How much frustration a ferromagnet on a five-coordinated tetragonal net survives, J = (J₁, −0.5, −1)

Spins 1/2 sit on an infinite five-coordinated tetragonal net. Its 3D cell has eight sites (A1 to A8), and A8(−1,0,0) is A8 shifted by (−1,0,0) cells. Each cell's 20 bonds form three symmetry classes:
class 1, J₁ > 0: A1–A2, A3–A5, A4–A6, A7–A8(−1,0,0) (making dimers)
class 2, J₂ = −0.5: A1–A4, A1–A4(1,0,0), A2–A6(0,1,0), A2–A6(1,1,0), A3–A8, A3–A8(0,1,0), A5–A7, A5–A7(0,1,0) (making chains)
class 3, J₃ = −1: A1–A3(0,0,−1), A1–A5(1,0,0), A2–A3, A2–A5(0,1,−1), A4–A7(0,1,−1), A4–A8, A6–A7, A6–A8(−1,0,−1) (making chains)
H = Σ J Sᵢ·Sⱼ counts each bond once, with ħ = 1. Bound J₁*, the largest J₁ at which the fully polarized state is a ground state.

Bounds, including the single magnon's threshold, are rounded outwards (lower ones down, upper ones up), and a tiny safety margin can shift even round values. Gaps and percentages come from the printed bounds, but the figure after “at least” is the exact difference, rounded down.

Let p₁, p₂, p₃ average the singlet projector Π = 1/4 − S·S by class. A cell's energy exceeds the polarized state's by −4J₁p₁ + 4p₂ + 8p₃. Three spins obey aΠ₁₂ + bΠ₂₃ ≥ Π₁₃/(1/a + 1/b) for a, b > 0, like conductances in series. The path A1–A5(1,0,0)–A7(1,1,0)–A6(1,1,0)–A2 spans a class-1 bond. Sharing each ferromagnetic coupling among that path's symmetry copies gives 1/2 to each of its two class-2 bonds and 1 to each of its two class-3 bonds. So J₁* ≥ 1/(2 × 2 + 2 × 1) = 1/6.

To test magnons of long wavelength, tilt the spins by small angles proportional to u = 0, 9, 9, 3, 4, 0, −2, 5 on A1, A2, A3, A4, A5, A6, A7, A8, growing by −4, 10 and 7 per cell along the axes. A bond's Π is then proportional to (Δu)², and by class Σ(Δu)² is 3² + 5² + 9² + 11² = 236, 2 × 1² + 2 × 3² + 2 × 4² + 2 × 6² = 124 and 6 × 2² = 24. So J₁* ≤ (0.5 × 124 + 24)/236 = 43/118 < 0.365.

Each of these optimized states lies below the polarized one for J₁ over its entry, by interval arithmetic.
state | J₁* ≤
one magnon, with Bloch phases (0°, 2°, 1°) per cell | 0.360
16 unentangled spins, repeated by (1,0,0) (1,−1,2) (0,1,0), with p₁ = 0.50 | 0.383
one 16-site cluster, repeated by (1,0,0) (1,−1,2) (0,1,0), with p₁ = 0.60 | 0.351
one 16-site cluster joined by four 4-site gates, repeated by (1,0,0) (1,−1,2) (0,1,0), with p₁ = 0.60 | 0.349
A search for compact bound states of two, three or four magnons found none that beats one magnon.

Spread the coefficients of −4J₁p₁ + 4p₂ + 8p₃ over a cluster to make an operator W, perhaps with added terms whose weights cancel over equivalent places. If W ≥ 0, then summing its symmetry copies shows that no state lies below the polarized one, so J₁* ≥ J₁. Here are six of 50 clusters tried with tuned weights, each the best trade-off of bound and simplicity in its size range, except IV, picked as a weaker contrast:
I, a pentagon with two of its 15 neighbours: A1, A4, A8, A7(1,0,0), A5(1,0,0), A3, A3(0,−1,0)
II, a class-1 bond with four of its eight neighbours and two further sites: A1, A2, A4, A6(1,1,0), A3(0,0,−1), A5(0,1,−1), A7(0,1,−1), A8(0,1,−1)
III, a hexagon with four of its 18 neighbours: A1, A2, A6(0,1,0), A2(−1,0,0), A1(−1,0,0), A4, A3, A5, A8, A7(0,1,0)
IV, a class-1 bond with six of its eight neighbours and two further sites: A1, A2, A4, A6(1,1,0), A3, A5(1,0,0), A3(0,0,−1), A5(0,1,−1), A7(0,1,−1), A8(0,1,−1)
V, a hexagon with six of its 18 neighbours: A1, A2, A6(0,1,0), A2(−1,0,0), A1(−1,0,0), A4, A3, A5, A8, A7(0,1,0), A7(0,1,−1), A8(−1,1,−1)
VI, a hexagon with eight of its 18 neighbours: A1, A2, A6(0,1,0), A2(−1,0,0), A1(−1,0,0), A4, A3, A5, A8, A7(0,1,0), A7(0,1,−1), A8(−1,1,−1), A3(−1,0,−1), A5(0,1,−1)
The table has the best J₁ at which a search by Newton's method certified each, to 0.001, with the number of free weights in brackets.
cluster | sites | equal weights | tuned weights | added pair terms | added four-site terms | gap relative to 0.349 | seconds
I | 7 | 0.099 | 0.166 (4) | 0.166 (6) | none free | 52% | 0.3
II | 8 | 0.166 | 0.166 (2) | 0.208 (3) | none free | 40% | 0.7
III | 10 | 0.168 | 0.211 (4) | 0.223 (6) | none free | 36% | 2
IV | 10 | 0.142 | 0.166 (3) | 0.243 (7) | none free | 30% | 1
V | 12 | 0.155 | 0.225 (6) | 0.249 (12) | not run | 29% | 3
VI | 14 | 0.226 | 0.249 (8) | 0.262 (20) | not run | 25% | 13

At J₁ = 0.24, number the sites of VI from 1 to 14 and share out these weights evenly:
Π, class 1, total −0.96: −0.36 over 1–2, 4–5; −0.3 over 7–8; −0.3 over 11–12
Π, class 2, total 4: 0.9 over 1–6, 3–4; 1.3 over 2–3, 5–6; 0.9 over 7–9, 8–10; 0.9 over 11–14, 12–13
Π, class 3, total 8: 2.1 over 2–7, 5–8; 1.9 over 2–14, 5–13; 2 over 3–10, 6–9; 2 over 3–12, 6–11
Interval Cholesky factorization proves W ≥ 0.0030 outside the polarized multiplet, where it vanishes, so J₁* ≥ 0.24. The table's 0.249 comes from a separate certificate at that J₁, with the weights tuned to seven decimals.

The best lower bound is the table's entry for VI with added pair terms, whose certificate isn't printed. So 0.262 ≤ J₁* ≤ 0.349. Cluster VI closes 52% of the distance from 1/6 to 0.349. The softest single magnon found would put the threshold at 0.360, which the state of one 16-site cluster joined by four 4-site gates proves too high by at least 0.010.